One electron on the bare nuclei of C₄H₉NO (SMILES CCCNC=O)

The 15 nuclei of C₄H₉NO are fixed by this idealized Z-matrix, in bohr and degrees:
C1
C2 C1 2.85
C3 C2 2.9 C1 111
N4 C3 2.75 C2 112 C1 180
C5 N4 2.6 C3 122 C2 85
O6 C5 2.3 N4 126 C3 0
H7 C1 2.05 C2 110 C3 180
H8 C1 2.05 C2 111 C3 −60
H9 C1 2.05 C2 111 C3 60
H10 C2 2.05 C1 109 H7 −60
H11 C2 2.05 C1 109 H7 60
H12 C3 2.05 C2 110 C1 −60
H13 C3 2.05 C2 111 C1 60
H14 N4 1.9 C3 119 C2 −90
H15 C5 2.1 N4 112 C3 180
One nonrelativistic electron in ℝ³ has H = −½Δ − Σ Zᵢ/rᵢ in atomic units. We enclose the deepest levels of this ion, C₄H₉NO⁴⁷⁺.

Bounds are rounded outwards (lower ones down, upper ones up). Percentages come from the printed numbers.

Near a nucleus Z, the other 14 attract by Φ + U₁ + U₂ + …, where the multipole Uₗ has the angular mean square (Mₗrˡ)²/(2l+1), so M₁ is the field. Its 1s level should be near e = −Z²/2 − Φ. Distances are shown rounded, but all sums use them unrounded.
C1: Φ = 6/2.85 + 6/4.74 + 7/7.19 + 6/8.71 + 8/8.70 + 3×1/2.05 + 2×1/4.02 + 1/5.20 + 1/5.23 + 1/8.22 + 1/10.6 ≈ 8.515, so e ≈ −26.515. The fields, 0.74 from C2, 0.27 from C3, 0.24 from H7, 0.24 from H8 and 10 more, combine to M₁ = 1.20; M₂ = 0.240 and M₃ = 0.200.
C2: Φ = 6/2.85 + 6/2.9 + 7/4.68 + 6/6.18 + 8/6.55 + 1/4.04 + 2×1/4.06 + 2×1/2.05 + 1/4.08 + 1/4.11 + 1/5.71 + 1/7.92 ≈ 10.364, so e ≈ −28.364. The fields, 0.74 from C1, 0.71 from C3, 0.32 from N4, 0.24 from H10 and 10 more, combine to M₁ = 0.910; M₂ = 0.280 and M₃ = 0.222.
C3: Φ = 6/4.74 + 6/2.9 + 7/2.75 + 6/4.68 + 8/5.43 + 1/6.52 + 2×1/5.21 + 2×1/4.06 + 2×1/2.05 + 1/4.03 + 1/6.46 ≈ 11.044, so e ≈ −29.044. The fields, 0.93 from N4, 0.71 from C2, 0.27 from C5, 0.27 from O6 and 10 more, combine to M₁ = 1.07; M₂ = 0.321 and M₃ = 0.249.
N4: Φ = 6/7.19 + 6/4.68 + 6/2.75 + 6/2.6 + 8/4.37 + 1/8.71 + 2×1/7.77 + 2×1/5.14 + 1/3.90 + 1/3.89 + 1/1.9 + 1/3.91 ≈ 10.493, so e ≈ −34.993. The fields, 0.89 from C5, 0.79 from C3, 0.42 from O6, 0.28 from H14 and 10 more, combine to M₁ = 1.18; M₂ = 0.501 and M₃ = 0.264.
C5: Φ = 6/8.71 + 6/6.18 + 6/4.68 + 7/2.6 + 8/2.3 + 1/10.1 + 1/9.70 + 1/8.92 + 1/6.92 + 1/5.76 + 1/4.94 + 1/6.23 + 1/3.89 + 1/2.1 ≈ 10.841, so e ≈ −28.841. The fields, 1.5 from O6, 1.0 from N4, 0.27 from C3, 0.23 from H15 and 10 more, combine to M₁ = 1.49; M₂ = 0.767 and M₃ = 0.401.
O6: Φ = 6/8.70 + 6/6.55 + 6/5.43 + 7/4.37 + 6/2.3 + 1/9.95 + 1/10.0 + 1/8.46 + 1/7.78 + 1/5.61 + 1/4.91 + 1/7.27 + 1/6.01 + 1/3.85 ≈ 8.314, so e ≈ −40.314. The fields, 1.1 from C5, 0.37 from N4, 0.20 from C3, 0.14 from C2 and 10 more, combine to M₁ = 1.86; M₂ = 0.555 and M₃ = 0.219.

Cutting space into disjoint balls and their exterior, with Neumann conditions, lowers every level. For a nucleus alone in a ball of radius d, the slopes of hydrogen's regular s and p solutions at Zd give floors, in units of Z²: O (d = 1) has its first two levels above −0.501×64 and −0.159×64; N (d = 0.8) has its first two levels above −0.503×49 and −0.181×49; C (d = 0.9) has its first two levels above −0.504×36 and −0.183×36; H (d = 0.6) has no level under −2.557. In N4's ball the others attract by at most Σ Z/(distance − 0.8) ≈ 6/6.39 + 6/3.88 + 6/1.95 + 6/1.8 + 8/3.57 + 1/7.91 + 2×1/6.97 + 2×1/4.34 + 1/3.10 + 1/3.09 + 1/1.1 + 1/3.11, which rounds up to 13.9. The exterior's potential is harmonic, so it is lowest on some ball's surface. For each ball, here are that attraction, the floors under its first two levels, and the floor under the potential on its surface.
ball | others | first | second | surface
C1 | 11.6 | −29.8 | −18.2 | −18.3
C2 | 14.2 | −32.4 | −20.8 | −20.9
C3 | 15.3 | −33.5 | −21.9 | −22.0
N4 | 13.9 | −38.6 | −22.8 | −22.7
C5 | 15.7 | −33.9 | −22.3 | −22.4
O6 | 11.6 | −43.7 | −21.8 | −19.6
H12 (the worst H) | 14.3 | −16.9 | – | −16.0
So at most 6 levels lie under ρ = −22.8, set by N4's second level, and the ground energy is at least −43.7, against −1152 for the united atom.

With that count, Temple's lower bound lies about σ²/(−22.8 − e) under the energy of a trial function with variance σ². A plain 1s has σ² ≈ M₁²/Z² + 9M₂²/2Z⁴ + 45M₃²/Z⁶. The factor 1 + Σ Uₗ(1/(lZ²) + r/((l+1)Z)), over l ≤ L, cancels those multipoles and gains about 9M₁²/4Z⁴ + 15M₂²/2Z⁶ + 525M₃²/8Z⁸.
C1: σ² ≈ 1.20²/36 + 0.240²/288 + 0.200²/1037 ≈ 0.040, and with every remainder bounded it is at most 0.041, costing 0.041/3.72 = 0.011. Polarizing gains 0.0025 + 9.3×10⁻⁶ + 1.6×10⁻⁶, and leaves σ² ≤ 0.00047, 0.00013, 7.3×10⁻⁵ for L = 1, 2, 3.
C2: σ² ≈ 0.910²/36 + 0.280²/288 + 0.222²/1037 ≈ 0.023, and with every remainder bounded it is at most 0.024, costing 0.024/5.56 = 0.0043. Polarizing gains 0.0014 + 1.3×10⁻⁵ + 1.9×10⁻⁶, and leaves σ² ≤ 0.00040, 8.8×10⁻⁵, 2.9×10⁻⁵ for L = 1, 2, 3.
C3: σ² ≈ 1.07²/36 + 0.321²/288 + 0.249²/1037 ≈ 0.032, and with every remainder bounded it is at most 0.033, costing 0.033/6.24 = 0.0053. Polarizing gains 0.0020 + 1.7×10⁻⁵ + 2.4×10⁻⁶, and leaves σ² ≤ 0.00050, 0.00013, 4.6×10⁻⁵ for L = 1, 2, 3.
N4: σ² ≈ 1.18²/49 + 0.501²/534 + 0.264²/2614 ≈ 0.029, and with every remainder bounded it is at most 0.030, costing 0.030/12.2 = 0.0025. Polarizing gains 0.0013 + 1.6×10⁻⁵ + 7.9×10⁻⁷, and leaves σ² ≤ 0.00054, 4.8×10⁻⁵, 1.6×10⁻⁵ for L = 1, 2, 3.
C5: σ² ≈ 1.49²/36 + 0.767²/288 + 0.401²/1037 ≈ 0.064, and with every remainder bounded it is at most 0.065, costing 0.065/6.04 = 0.011. Polarizing gains 0.0039 + 9.5×10⁻⁵ + 6.3×10⁻⁶, and leaves σ² ≤ 0.0026, 0.00041, 0.00018 for L = 1, 2, 3.
O6: σ² ≈ 1.86²/64 + 0.555²/910 + 0.219²/5825 ≈ 0.054, and with every remainder bounded it is at most 0.055, costing 0.055/17.5 = 0.0031. Polarizing gains 0.0019 + 8.8×10⁻⁶ + 1.9×10⁻⁷, and leaves σ² ≤ 0.00050, 4.2×10⁻⁵, 3.0×10⁻⁵ for L = 1, 2, 3.

Lehmann's method treats the 6 functions together: if (H−λ)(H−ρ) is negative on the span of m of them, m levels lie between λ and ρ. Terms between sites are bounded by Cauchy–Schwarz. This and Ritz's upper bounds take 0.9 s of interval arithmetic. The table has each level's enclosure without polarization, its widths before rounding as L grows, and the best enclosure.
level | near | L=0 | widths at L=1, 2, 3 | best | width/Φ
1 | O6 | [−40.3174, −40.3142] | 3×10⁻⁵, 2×10⁻⁶, 1×10⁻⁶ | [−40.316113, −40.316111] | 2×10⁻⁵%
2 | N4 | [−34.9958, −34.9933] | 4×10⁻⁵, 4×10⁻⁶, 1×10⁻⁶ | [−34.994706, −34.994704] | 2×10⁻⁵%
3 | C3 | [−29.0494, −29.0441] | 8×10⁻⁵, 2×10⁻⁵, 7×10⁻⁶ | [−29.046160, −29.046152] | 7×10⁻⁵%
4 | C5 | [−28.852, −28.840] | 0.0004, 7×10⁻⁵, 3×10⁻⁵ | [−28.84472, −28.84468] | 0.0004%
5 | C2 | [−28.3684, −28.3641] | 7×10⁻⁵, 2×10⁻⁵, 5×10⁻⁶ | [−28.365598, −28.365591] | 7×10⁻⁵%
6 | C1 | [−26.527, −26.515] | 0.0001, 3×10⁻⁵, 2×10⁻⁵ | [−26.51766, −26.51764] | 0.0002%

The C levels spread over at least 2.52, from C3 up to C1. To more digits C5's e is in [−28.8407288, −28.8407287], so level 4 lies between 0.00395 and 0.00400 below it. The balls' −43.7 was 8.4% too low.